A conformal image of the disc, of degree 7

The region is the image of |z| < 1 under f = z + 3z²/8 + z³/4 + z⁴/8 + z⁵/10 + z⁶/12 + z⁷/14. Bound the lowest eigenvalue λ of the continuum −∇² with a hard wall.

Bounds are rounded outwards (lower ones down, upper ones up). Gaps and percentages come from the printed bounds.

Here f′ = 1 + 3z/4 + 3z²/4 + z³/2 + z⁴/2 + z⁵/2 + z⁶/2. As (1 − z)f′ = 1 − z/4 − z³/4 − z⁷/2 has a positive real part, f is close-to-convex and so one-to-one (Kaplan). Pulled back to the disc, with z = r exp(iθ), the problem is −∇²ψ = λ|f′|²ψ. The area is π(1 + 9/32 + 3/16 + 1/16 + 1/20 + 1/24 + 1/28) ≤ 1.65864π, so with j = 2.4048255…, Faber–Krahn gives λ ≥ j²/1.65864 ≥ 3.486. The trial state 1 − r² gives λ ≤ 1/(1/6 + 3/128 + 3/320 + 1/480 + 1/840 + 1/1344 + 1/2016) ≤ 4.903. The torsion function solves −∇²w₁ = |f′|² term by term:

source | term of w₁ | ∫source×w₁/π
1 | (1 − r²)/4 | 43/256
9r²/16 | 9(1 − r⁴)/256 | 0.032898
9r⁴/16 | (1 − r⁶)/64 | 0.016916
r⁶/4 | (1 − r⁸)/256 | 0.004601
r⁸/4 | (1 − r¹⁰)/400 | 0.003112
r¹⁰/4 | (1 − r¹²)/576 | 0.002249
r¹²/4 | (1 − r¹⁴)/784 | 0.001702
3r/2 × cos θ | 3(r − r³)/16 × cos θ | 201/5120
9r³/8 × cos θ | 3(r − r⁵)/64 × cos θ | 47/3072
3r⁵/4 × cos θ | (r − r⁷)/64 × cos θ | 0.006286
r⁷/2 × cos θ | (r − r⁹)/160 × cos θ | 0.002849
r⁹/2 × cos θ | (r − r¹¹)/240 × cos θ | 0.002066
r¹¹/2 × cos θ | (r − r¹³)/336 × cos θ | 0.001569
3r²/2 × cos 2θ | (r² − r⁴)/8 × cos 2θ | 5/384
3r⁴/4 × cos 2θ | 3(r² − r⁶)/128 × cos 2θ | 0.004009
3r⁶/4 × cos 2θ | (r² − r⁸)/80 × cos 2θ | 0.002724
r⁸/2 × cos 2θ | (r² − r¹⁰)/192 × cos 2θ | 0.001316
r¹⁰/2 × cos 2θ | (r² − r¹²)/280 × cos 2θ | 0.000999
r³ × cos 3θ | (r³ − r⁵)/16 × cos 3θ | 0.003181
3r⁵/4 × cos 3θ | 3(r³ − r⁷)/160 × cos 3θ | 0.001625
3r⁷/4 × cos 3θ | (r³ − r⁹)/96 × cos 3θ | 0.001180
r⁹/2 × cos 3θ | (r³ − r¹¹)/224 × cos 3θ | 0.000597
r⁴ × cos 4θ | (r⁴ − r⁶)/20 × cos 4θ | 0.001615
3r⁶/4 × cos 4θ | (r⁴ − r⁸)/64 × cos 4θ | 0.000877
3r⁸/4 × cos 4θ | (r⁴ − r¹⁰)/112 × cos 4θ | 0.000664
r⁵ × cos 5θ | (r⁵ − r⁷)/24 × cos 5θ | 0.000775
3r⁷/4 × cos 5θ | 3(r⁵ − r⁹)/224 × cos 5θ | 0.000438
r⁶ × cos 6θ | (r⁶ − r⁸)/28 × cos 6θ | 1/3136

The last column adds up to m₁ ≤ 0.33012. The disc with the same torsional rigidity πm₁ has a lower level (Kohler-Jobin), so λ ≥ j²/√(8m₁) ≥ 3.5586. Iterate −∇²wₙ₊₁ = |f′|²wₙ exactly, with mₙ = ∫|f′|²wₙ/π and m₀ = area/π. Then wₙ has the energy m₂ₙ₋₁/m₂ₙ, an upper bound, and the variance m₂ₙ₋₂/m₂ₙ − (m₂ₙ₋₁/m₂ₙ)². From below, Payne–Rayner's (∫ψ)² ≥ (4π/λ)∫ψ² gives λ²ⁿ⁺¹ ≥ 4/m₂ₙ, and Temple can use λ₂ ≥ 6.97, twice Faber–Krahn's bound (Krahn–Szegő).

n | m₂ₙ₋₁ | m₂ₙ | variance | Payne–Rayner | Temple | upper | Temple's gap/upper | time so far
1 | 0.33011258 | 0.088239444 | 4.801 | 3.5655 | 2.254 | 3.742 | 40% | 5 ms
2 | 0.024359927 | 0.0067613064 | 0.070 | 3.5843 | 3.582 | 3.603 | 0.58% | 40 ms
3 | 0.0018785780 | 0.00052205595 | 0.00266 | 3.5884 | 3.59763 | 3.598423 | 0.022% | 0.1 s

The best mixtures of the first two, three and four iterates put λ in [3.588, 3.600], [3.598186, 3.598232] and [3.598225, 3.598227]. Against the last upper bound, Faber–Krahn is 3.1% too low, and Kohler-Jobin 1.1%.